A spin-5 Bose gas with collision energies 7, 2, 7, 4, 0, 2: bounds for all particle numbers

N bosons of spin f = 5 share one spatial mode, so each has 11 states. With n_F the number of pairs of total spin F = 0, 2, 4, 6, 8, 10,
H = 7 n₀ + 2 n₂ + 7 n₄ + 4 n₆ + 2 n₁₀.
Bound the ground-state energy E_N for every N, and the energy per pair e = lim 2E_N/N².

Bounds are rounded outwards (lower ones down, upper ones up). Gaps and percentages come from the printed numbers.

The energy per pair is linear in the fractions x_F of pairs with each F, and any condensate bounds it from above. In one Zeeman state the x_F are squared Clebsch–Gordan coefficients, and the energies are about 2 for |5⟩, 1.053 for |4⟩, 2.154 for |3⟩, 3.175 for |2⟩, 2.628 for |1⟩ and 3.008 for |0⟩. The lowest has x = (0, 0, 0, 0, 9/19, 10/19) and the energy 20/19. Among all superpositions of two Zeeman states, the following have the two lowest interior minima. The state √p |5⟩ + √(1 − p) |2⟩ has at most 2 p² + 3.1751 (1 − p)² + (16/19) p(1 − p), which is at most 1.425 at p = 0.636. The state √p |5⟩ + √(1 − p) |3⟩ has 2 p² + (3478/1615) (1 − p)² + (36/19) p(1 − p), which is 6539/4332 ≤ 1.510 at p = 487/912. A search over all 11 amplitudes finds nothing below the best of these, so e ≤ 1.053, with x ≈ (0, 0, 0, 0, 0.474, 0.526).

For k = 1, …, 10, the rank-k multipole's square, N + 2 Σ R_k(F) n_F with the 6j symbol R_k(F) = 11{5 5 F; 5 5 k}, isn't negative. So G_k = Σ R_k(F) x_F ≥ −1/(N − 1), which tends to 0. Minimizing over the x_F under such conditions bounds e from below. Start from e ≥ 0 at x₈ = 1, and each time impose the violated one that gains most.
1. G₃ = (−2730 x₀ − 1232 x₂ + 805 x₄ + 1036 x₆ − 924 x₈ + 900 x₁₀)/2730 is −22/65 there. Imposing G₃ ≥ 0 gives e ≥ 1.013, at x₈ = 75/152 and x₁₀ = 77/152. In its place, G₂ (which was −0.45) would give 0.771.
All 10 now hold. As Σ x_F = 1,
7 x₀ + 2 x₂ + 7 x₄ + 4 x₆ + 2 x₁₀ = 77/76 + (455/152) G₃ + (1365/152) x₀ + (533/228) x₂ + (245/48) x₄ + (211/114) x₆,
so for every N, (77/76) N(N − 1) − (455/152) N ≤ 2E_N ≤ (20/19) N(N − 1).

Unrounded, the best condensate has, for k ≤ 8, G₁ ≈ 0.53, G₂ ≈ 0.092, G₃ ≈ 0.013, G₄ ≈ 0.15, G₅ ≈ 0.23, G₆ ≈ 0.17, G₇ ≈ 0.080, G₈ ≈ 0.023. With its energy rounded up to 1.053, the excess of 0.04 over 1.013 comes from the certificate's terms (multiplier times value in the unrounded state), led by (455/152)·0.0132 for G₃ (99%). The other 1% is rounding.

Any q of the bosons have at least the q-particle ground energy, so that energy per pair also bounds e. It can be taken for the plain H, or after subtracting the best multiples of the G_k.
q | levels | e ≥, plain | e ≥, with G_k | gap | time
2 | 6 | 0.000 | 1.013 | 2.5% | 1 ms
3 | 18 | 0.526 | 1.013 | 2.5% | 40 ms
4 | 55 | 0.701 | 1.013 | 2.5% | 60 ms
6 | 338 | 0.842 | 1.013 | 2.5% | 0.1 s
Gaps are shares of 29/11 − 1.053, the gain over the mean pair energy. So 1.013 ≤ e ≤ 1.053. With the energy capped at that upper bound, the linear program proves that the optimal condensate has x₀ ≤ 0.005 and a spin per boson, √(30 G₁), of 3.85 to 4.01.

At finite N, the bounds on E_N are:
N | ≥ (same certificate) | ≥ (linear program at this N) | ≤ (diagonalization) | ≤ (condensate)
5 | 2.6 | 3.7 | 7.9 | 10.6
6 | 6.2 | 7.1 | 12.7 | 15.8
8 | 16.3 | 16.5 | 25.3 | 29.5
9 | 23.0 | 23.0 | 33.2 | 37.9
12 | 48.9 | 48.9 | 63.2 | 69.5